Building the Kantorovich potential of four electrons on 8 sites of a square lattice

A finite lattice model has four electrons, at most one per site. The sites are A (0,0), B (1,0), C (0,1), D (1,1), E (2,1), F (0,2), G (1,2), H (0,3):

  A B
  C D E
  F G
  H

The Coulomb pair energy 100/r is rounded to w = 100, 71, 50, 45, 35, 33, 32 at squared distances r² = 1, 2, 4, 5, 8, 9, 10. The mean occupations are ρ = A 0.95, B 0.3, C 0.4, D 0.25, E 0.15, F 0.6, G 0.4, H 0.95. A plan is a mixture of configurations (lists of occupied sites) with these means, and V is the least mean repulsion of any plan. No quantum state with these occupations has less.

The pair energies are
    B   C   D   E   F   G   H
A 100 100  71  45  50  45  33
B      71 100  71  45  50  32
C         100  50 100  71  50
D             100  71 100  45
E                  45  71  35
F                     100 100
G                          71

Given any potential u on the sites, call a configuration's repulsion minus its sum of u its net energy. If c is the lowest of the 70 net energies, averaging gives V ≥ c + Σ u_i ρ_i. Start from the potential of ρ less the one unit of charge nearest the site (its own first), rounded: u = A 169, B 166, C 225, D 203, E 130, F 221, G 189, H 161. The lowest is BCGH, with c = 345 − 166 − 225 − 189 − 161 = −396, so V ≥ −396 + 731.75 = 335.75.

If every lowest configuration has at most k electrons in a set S, but ρ(S) > k, raising u on S by δ gains δ(ρ(S) − k), until a fuller configuration ties. Each step scans many sets for an S with a large gain. It lists the configurations that are lowest, then one that ties with them soonest and its present net energy.
1. S = A has ρ = 0.95 but gets none from BCGH. ADFH has 1 there, at 370 − 169 − 203 − 221 − 161 = −384, so δ = 12. Now u = (181, 166, 225, 203, 130, 221, 189, 161), c = −396, V ≥ 347.15.
2. S = AB has ρ = 1.25 but gets 1 from ADFH, BCGH. ABFH has 2 there, at 360 − 181 − 166 − 221 − 161 = −369, so δ = 27. Now u = (208, 193, 225, 203, 130, 221, 189, 161), c = −423, V ≥ 353.9.
3. S = ACEFGH has ρ = 3.45 but gets 3 from ABFH, ADFH, BCGH. ACGH has 4 there, at 370 − 208 − 225 − 189 − 161 = −413, so δ = 10. Now u = (218, 193, 235, 203, 140, 231, 199, 171), c = −453, V ≥ 358.4.
4. S = E has ρ = 0.15 but gets none from ABFH, ACGH, ADFH, BCGH. AEFH has 1 there, at 308 − 218 − 140 − 231 − 171 = −452, so δ = 1. Now u = (218, 193, 235, 203, 141, 231, 199, 171), c = −453, V ≥ 358.55.
5. S = ABDEG has ρ = 2.05 but gets 2 from ABFH, ACGH, ADFH, AEFH, BCGH. ABFG has 3 there, at 390 − 218 − 193 − 231 − 199 = −451, so δ = 2. Now u = (220, 195, 235, 205, 143, 231, 201, 171), c = −457, V ≥ 358.65.
6. S = ABCDE has ρ = 2.05 but gets 2 from ABFG, ABFH, ACGH, ADFH, AEFH, BCGH. ACEH has 3 there, at 313 − 220 − 235 − 143 − 171 = −456, so δ = 1. Now u = (221, 196, 236, 206, 144, 231, 201, 171), c = −459, V ≥ 358.7.

The lowest configurations can now be mixed into ρ, and such a plan attains the bound:
probability | configuration | repulsion | sum of u
0.3 | ACGH | 100 + 45 + 33 + 71 + 50 + 71 = 370 | 829
0.25 | ADFH | 71 + 50 + 33 + 71 + 45 + 100 = 370 | 829
0.2 | ABFH | 100 + 50 + 33 + 45 + 32 + 100 = 360 | 819
0.1 | AEFH | 45 + 50 + 33 + 45 + 35 + 100 = 308 | 767
0.05 | ABFG | 100 + 50 + 45 + 45 + 50 + 100 = 390 | 849
0.05 | ACEH | 100 + 45 + 33 + 50 + 50 + 35 = 313 | 772
0.05 | BCGH | 71 + 50 + 32 + 71 + 50 + 71 = 345 | 804
Hence V = 0.3·370 + 0.25·370 + 0.2·360 + 0.1·308 + 0.05·390 + 0.05·313 + 0.05·345 = 358.7, which is 72.62 below the mean field, Σ_{i<j} w_ij ρ_i ρ_j ≈ 431.32. Relative to that 72.62, the gap was 32% initially, 16% after step 1, 0.41% after step 3 and 0.069% after step 5.